The spin population of Si in triplet AlSi⁺ from energy bounds alone

AlSi⁺ has a bond of 2.82 Å, with z pointing from Al to Si. Ĥ is the Coulomb Hamiltonian of 6 electrons (20 more are frozen) in 8 orbitals: 7σ² 8σ² 9σ¹ 3π¹ of Hartree–Fock (ROHF) in cc-pVTZ, and the 4 virtual combinations closest to the STO-3G space. Its rounded integrals define a finite-basis problem, not the continuum one. Energies are in mEh, with totals counted from E(ROHF) = −530.544 Eh. The spin-averaged Fock levels are 7σ −777 (86% on Si), 8σ −598 (83% on Al), 9σ −335 (71% on Si), 3π −315/−86, 4π 30/32 and 10σ 114 (72% on Al). Percentages are uncertified weights of orbitals on atoms and, below, of vectors in excitations i → a of the ROHF determinant (only the largest are listed).

ψ is the lowest of 384 ³B₂ states (in C₂v), and A is the spin population of Si, n↑ − n↓ on that atom for the largest S_z. Operators are projected on these states. Atomic orbitals are the valence STO-3G functions, projected on the active orbitals and Löwdin-orthogonalized. Enclose ⟨A⟩ in ψ from the concavity of the lowest energy of Ĥ + λA, using a sharp floor under the second level and these trial states, found anew at each λ in fixed orbitals: configuration interaction truncated by excitation rank. Bounds are rounded outwards. Widths are taken from the printed bounds; other table entries, intermediate steps and diagnostics use unrounded values.

As exceptions, the worked example's bounds on ⟨A⟩, its δ, each λ* and ratios quoted in the text come from the printed numbers. The Ritz bound U is rounded up, and Temple's L down.

Shell by shell, ROHF gives 0.7042 (9σ) + 0.9592 (3π) ≈ 1.663. A's spectrum lies between A₋ = −2 and A₊ = 4. With ψ as a trial state, the lowest ³B₂ level of Ĥ + λ(A − 1.66) obeys E₀(λ) ≤ E₀(0) + λ(⟨A⟩ − 1.66). So ⟨A⟩ is enclosed by a Ritz bound U ≥ E₀(0) and Temple's L = E − σ²/(β − E) ≤ E₀(±λ), where E and σ are a trial state's mean energy and spread. β is the second level (at λ = 0, 77% 8σ → 9σ) rounded down, and is proved by an untimed Cholesky factorization after lifting the lowest state. λ is in mEh.

CISDT (221 functions) has U = −44.09. At λ = 50, L = −49.539 − 34.653²/(71 + 49.539) ≈ −59.51, so ⟨A⟩ ≥ 1.66 + (−59.51 + 44.09)/50 ≈ 1.35. At λ = −100, L = −50.931 − 34.094²/(138 + 50.931) ≈ −57.09, so ⟨A⟩ ≤ 1.66 + (−44.09 + 57.09)/100 ≈ 1.79.
λ | E | σ | β | L | ⟨A⟩
−500 | −249.97 | 65.2 | −178 | −309.00 | ≤ 2.19
−200 | −71.00 | 34.1 | 109 | −77.48 | ≤ 1.83
−100 | −50.93 | 34.1 | 138 | −57.09 | ≤ 1.79
−50 | −45.32 | 34.2 | 134 | −51.87 | ≤ 1.82
−20 | −43.95 | 34.3 | 122 | −51.05 | ≤ 2.01
0 | −44.09 | 34.3 | 110 | −51.75 | –
10 | −44.54 | 34.4 | 104 | −52.49 | ≥ 0.82
20 | −45.27 | 34.4 | 97 | −53.59 | ≥ 1.18
50 | −49.54 | 34.7 | 71 | −59.51 | ≥ 1.35
100 | −67.18 | 38.7 | 19 | −84.59 | ≥ 1.25
200 | −177.37 | 71.2 | −72 | −225.43 | ≥ 0.75

Summed over excited states, the uncertified curvature −E₀″(0) is χ = 2×0.350²/156 (77% 8σ → 9σ) + 2×0.183²/343 (71% 8σ 9σ → 3π 4π) + 2×0.283²/347 (54% 9σ → 10σ) + 2×0.152²/398 (73% 8σ → 10σ) + … ≈ 0.00259. If the uncertainty δ = U − L(0) = 7.66 and χ stayed constant, ±λ would give a width of 2δ/λ + χλ, which is least, 0.40, at λ* = √(15.32/0.00259) ≈ 77. Of the actual 0.44, rounding aside, about 54% comes from the errors of L, 41% from curvature and the rest from the error of U.

For each trial space, trying round λ in a range set by λ*, the excitation gap and A's spread, and with the width in units of 0.0349, the distance from ROHF's 1.6633 to the uncertified true 1.6284:
trial | dimension | ms each | δ | λ* | best λ tried | lower | upper | width
ROHF | 1 | <0.1 | 310 | 490 | 50, −200 | A₋ | 4 | 170
CIS | 11 | 0.2 | 260 | 450 | 100, −200 | A₋ | 2.9 | 140
CISD | 81 | 0.5 | 11 | 92 | 50, −100 | 1.16 | 1.85 | 20
CISDT | 221 | 3 | 7.7 | 77 | 50, −100 | 1.35 | 1.79 | 13
CISDTQ | 349 | 8 | 0.027 | 4.6 | ±5 | 1.615 | 1.640 | 0.72
CISDTQ5 | 383 | 10 | 0.0050 | 2.0 | ±2 | 1.623 | 1.634 | 0.32

From CISDT to CISDTQ5, δ shrinks 1500-fold and the width 40-fold. The ROHF value, 1.6633, is first excluded by CISDTQ, and CISDTQ5 proves that correlation in this space lowers ⟨A⟩ by 0.029 to 0.041. ⟨A⟩ is positive, as CISD is the first to prove. Of the uncertified shift, −0.0349, changes of spin occupation (chiefly 8σ +0.013, 9σ −0.024, 3π −0.006, 4π +0.004 and 10σ +0.009) supply −0.0143. The other −0.0206 is off-diagonal, A_pq times the spin density matrix, with its largest terms from 8σ–9σ (2×0.208×(−0.0363) ≈ −0.015), 9σ–10σ (2×0.406×(−0.0121) ≈ −0.0098) and 8σ–10σ (2×0.0529×0.0774 ≈ 0.0082).

Varying Al–Si, with new orbitals but λ kept near its best value above, CISDTQ5 gives:
Al–Si | ROHF value | β − U | δ | λ | lower | upper
2.50 Å | 1.427 | 140 | 0.0086 | ±2 | 1.419 | 1.437
2.82 Å | 1.663 | 155 | 0.0050 | ±2 | 1.623 | 1.634
3.30 Å | 1.797 | 184 | 0.0014 | ±1 | 1.7768 | 1.7813
3.80 Å | 1.882 | 210 | 0.00030 | ±1 | 1.8757 | 1.8773
4.50 Å | 1.957 | 240 | 2.3×10⁻⁵ | ±1 | 1.95683 | 1.95720

So ⟨A⟩ rises at each step from 2.50 Å to 4.50 Å.